A wire network of seven cells at flux 1/10 per square

· · 1 2 ·
· 3 1 4 ·
5 3 1 6 7
5 · · · ·

Equal digits mark the unit squares of one cell, and thin wires follow the cells' outlines. With f = 1/10 flux quanta per square, bound the lowest eigenvalue λ of (−i d/ds − a)², where a is the vector potential along a wire and junctions are Kirchhoff. In a superconductor, λ sets the Little–Parks shift of Tc.

Bounds are rounded outwards (lower ones down, upper ones up). Percentages come from the printed bounds.

From the picture's lower left corner, the junctions are at A(3, 4), B(2, 3), C(3, 3), D(4, 3), E(1, 2), F(3, 2), G(4, 2), H(1, 1), I(2, 1), J(3, 1), K(4, 1). A ring of length P whose flux is δ from an integer costs at least (2πδ/P)². Share out each wire's kinetic energy among rings:

cells enclosed | wires | P | flux | level | share | share×level ≥
5 | EH EH′ | 6 | 1/5 | π²/225 | 1/2 | 0.0219
7 | GK GK′ | 4 | 1/10 | π²/400 | 1/2 | 0.0123
3, 5 | BE BI EH′ HI | 10 | 2/5 | 4π²/625 | 1/2 | 0.0315
1, 2, 6 | AB AD BI CD CF FG GK IJ JK | 12 | 1/2 | π²/144 | 1/2 | 0.0342
1, 3, 4 | AB AC BE CD DG EH FG FJ HI IJ | 12 | 3/5 | π²/225 | 1/2 | 0.0219
2, 4, 6, 7 | AC AD CF DG FJ GK′ JK | 10 | 2/5 | 4π²/625 | 1/2 | 0.0315

No wire's shares may exceed 1 in all, and each wire collects share×level from every ring through it. The phase θ is for later.

wire | cells beside it | ℓ | θ = 2πf∫x dy | share used | cost per probability
AB | 1 | 2 | −2π/5 | 1 | 0.0342 + 0.0219 = 0.0561
AC | 1, 2 | 1 | −3π/5 | 1 | 0.0219 + 0.0315 = 0.0534
AD | 2 | 2 | −4π/5 | 1 | 0.0342 + 0.0315 = 0.0657
BE | 3 | 2 | −π/5 | 1 | 0.0315 + 0.0219 = 0.0534
BI | 1, 3 | 2 | −4π/5 | 1 | 0.0315 + 0.0342 = 0.0657
CD | 2, 4 | 1 | 0 | 1 | 0.0342 + 0.0219 = 0.0561
CF | 1, 4 | 1 | −3π/5 | 1 | 0.0342 + 0.0315 = 0.0657
DG | 4 | 1 | −4π/5 | 1 | 0.0219 + 0.0315 = 0.0534
EH | 3, 5 | 1 | −π/5 | 1 | 0.0219 + 0.0219 = 0.0438
EH′ | 5 | 5 | π/5 | 1 | 0.0219 + 0.0315 = 0.0534
FG | 4, 6 | 1 | 0 | 1 | 0.0342 + 0.0219 = 0.0561
FJ | 1, 6 | 1 | −3π/5 | 1 | 0.0219 + 0.0315 = 0.0534
GK | 6, 7 | 1 | −4π/5 | 1 | 0.0123 + 0.0342 = 0.0465
GK′ | 7 | 3 | −π | 1 | 0.0123 + 0.0315 = 0.0438
HI | 3 | 1 | 0 | 1 | 0.0315 + 0.0219 = 0.0534
IJ | 1 | 1 | 0 | 1 | 0.0342 + 0.0219 = 0.0561
JK | 6 | 1 | 0 | 1 | 0.0342 + 0.0315 = 0.0657

The cheapest wire bounds the whole, so λ ≥ 0.0438, set by EH and GK′. From above, London's trial state has constant modulus. If its phase winds (1, 0, 0, 0, 0, 0, 0) times around the cells, its loop currents 2πj obey Kirchhoff's equations, with lengths as resistances and winding − flux as the source:

8j₁ − j₂ − 2j₃ − j₄ − j₆ = 1 − 3/10
−j₁ + 4j₂ − j₄ = −1/10
−2j₁ + 6j₃ − j₅ = −1/5
−j₁ − j₂ + 4j₄ − j₆ = −1/10
−j₃ + 6j₅ = −1/5
−j₁ − j₄ + 4j₆ − j₇ = −1/10
−j₆ + 4j₇ = −1/10

Thus j ≈ (0.08028, −0.00755, −0.01247, −0.01050, −0.03541, −0.01472, −0.02868), and Σj×(right side) ≈ 0.07192. Times 4π², over the total length 27, this gives λ ≤ 0.1052. The windings (0, 0, 0, 0, 0, 0, 0) give the next-lowest value, 0.1087.

Solving on each wire gives an exact count. The levels below k² number Σ⌊kℓ/π⌋ plus the negative pivots of the Hermitian matrix with diagonal Σ cot kℓ and off-diagonals −Σexp(iθ)/sin kℓ.

Here every kℓ is below π, so only the pivots count.

k | pivots, A to K | count
0.2956 | 6.26, 3.96, 7.73, 4.99, 3.98, 7.53, 5.58, 2.85, 2.29, 4.15, 0.0034 | 0
0.2957 | 6.26, 3.95, 7.72, 4.99, 3.98, 7.53, 5.58, 2.85, 2.28, 4.14, −0.00062 | 1

The count gives 0.087379 ≤ λ ≤ 0.087439. The rings reach 50% of that upper bound, and London's exceeds it by 20%.

The three methods at this and other fields:

flux f | rings' bound, best shares | λ | London's bound | windings
1/16 | 0.0236 | 0.0415 to 0.0416 | 0.0425 | (0, 0, 0, 0, 0, 0, 0)
1/10 | 0.0463 | 0.087379 to 0.087439 | 0.106 | (1, 0, 0, 0, 0, 0, 0)
1/8 | 0.0547 | 0.0976 to 0.0977 | 0.106 | (1, 0, 0, 0, 0, 0, 0)
3/16 | 0.0785 | 0.157 to 0.159 | 0.167 | (1, 0, 0, 0, 0, 0, 0)
1/4 | 0.0855 | 0.206 to 0.207 | 0.256 | (1, 0, 1, 0, 0, 0, 0)
3/8 | 0.0611 | 0.123 to 0.124 | 0.296 | (1, 0, 1, 1, 1, 0, 0)
1/2 | 0.0269 | 0.0537 to 0.0538 | 0.307 | (2, 0, 1, 1, 1, 0, 1)